9 repelling beads joined by 11 springs

Classical beads a to i move in three dimensions. Each of the springs ab, ad, af, ai, bc, cd, ce, ci, ef, eh, fg has the energy r²/2, and each of the 36 pairs of beads adds 1/r², r being their distance. Springs can cross. Enclose the lowest energy E₀.

Bounds are rounded outwards (lower ones down, upper ones up), the best c down, and energies in other dimensions up. Unless stated otherwise, gaps come from the printed bounds.

For any w > 0, 1/r² ≥ m(w) − wr²/2 with m = √(2w), and equality at w = 2/r⁴. Giving each pair a weight w leaves Σ m(w) plus a quadratic form in the positions, with the matrix Ω = L − L(w), where L is the springs' graph Laplacian and L(w) that of the weights. So Ω ⪰ 0 proves E₀ ≥ Σ m(w).

Equal weights. The degrees are 4, 2, 4, 2, 3, 3, 1, 1, 2, and det(λ − L) = λ(λ − 2)²(λ³ − 9λ² + 20λ − 9)(λ³ − 9λ² + 22λ − 11). Its lowest nonzero root, 0.6023, must cover the eigenvalue 9w of L(w), so w = 0.06692 (rounded down) and E₀ ≥ 13.17.

Paths. There are 11, 16, 9 pairs at graph distances D = 1, 2, 3. Try w = c/D⁴. By Cauchy–Schwarz a pair's r² is at most D times the sum of r² along a shortest path, so it loads each spring there by c/D³, shared equally among such paths. The loads, divided by c, are
af ce: 1 + 5/8 + 4/27 = 1.7731
ef: 1 + 4/8 + 3/27 = 1.6111
eh fg: 1 + 2/8 + 5/27 = 1.4352
ab ad ai bc cd ci: 1 + (7/3)/8 + 1/27 = 1.3287
Loads up to 1 keep Ω ⪰ 0, so c ≈ 0.5640. The unrounded c gives m ≈ 1.0620, 0.2655, 0.1180 and E₀ ≥ 16.99. Testing Ω directly allows c = 0.6865, for 18.74.

Free weights. E is convex in the Gram matrix of the beads, so its minimum in 8 dimensions is easy to find, and its unrounded distances give the best w, here rounded down.
pairs | D | r | w | m | r in 3D
ab ad ai bc cd ci | 1 | 1.340 | 0.619 | 1.1127 | 1.34–1.36
af ce | 1 | 1.471 | 0.427 | 0.9241 | 1.48
ef | 1 | 1.430 | 0.478 | 0.9778 | 1.44
eh fg | 1 | 1.318 | 0.663 | 1.1515 | 1.32
ac | 2 | 1.440 | 0.464 | 0.9633 | 1.43
ae cf | 2 | 2.055 | 0.112 | 0.4733 | 2.06
ag ch | 2 | 2.569 | 0.0459 | 0.3030 | 2.58
bd bi di | 2 | 1.785 | 0.197 | 0.6277 | 1.55–2.26
be bf de df ei fi | 2 | 2.306 | 0.0706 | 0.3758 | 2.07–2.74
eg fh | 2 | 2.545 | 0.0477 | 0.3089 | 2.56
ah cg | 3 | 3.372 | 0.0154 | 0.1755 | 3.38
bg bh dg dh gi hi | 3 | 3.460 | 0.0139 | 0.1667 | 3.21–3.93
gh | 3 | 3.314 | 0.0165 | 0.1817 | 3.34
Ω has the diagonal 1.079, 0.199, 1.079, 0.199, 1.061, 1.061, 0.17, 0.17, 0.199, and exact elimination finds only the positive pivots 1.08, 0.06, 0.147, 0.004, 0.419, 0.04, 0.001, 0.0007. So E₀ ≥ 20.60. Weights of 14 digits (<0.01 s) give 20.62, and with the best of 150 descents in 3D,
20.62 ≤ E₀ ≤ 20.85.

Relative to the upper bound, the gap is 37% with equal weights, 19% with paths, 10% with the best c and 1.1% with free weights. The relaxed optimum spans 4 dimensions (numerically), with Σx² = 12.0, 7.55, 1.59, 1.59 along its principal axes. The trial has Σx² = 12.7, 7.62, 2.55. Of the gap, from unrounded values, 0.2% is the quadratic form Ω, and the tangents lose 99.8%, led by the rows of bd (53.9%), be (36.5%) and bg (8.5%). The best energies found in 1D (36.29) and in 2D (22.42) obey the same bound.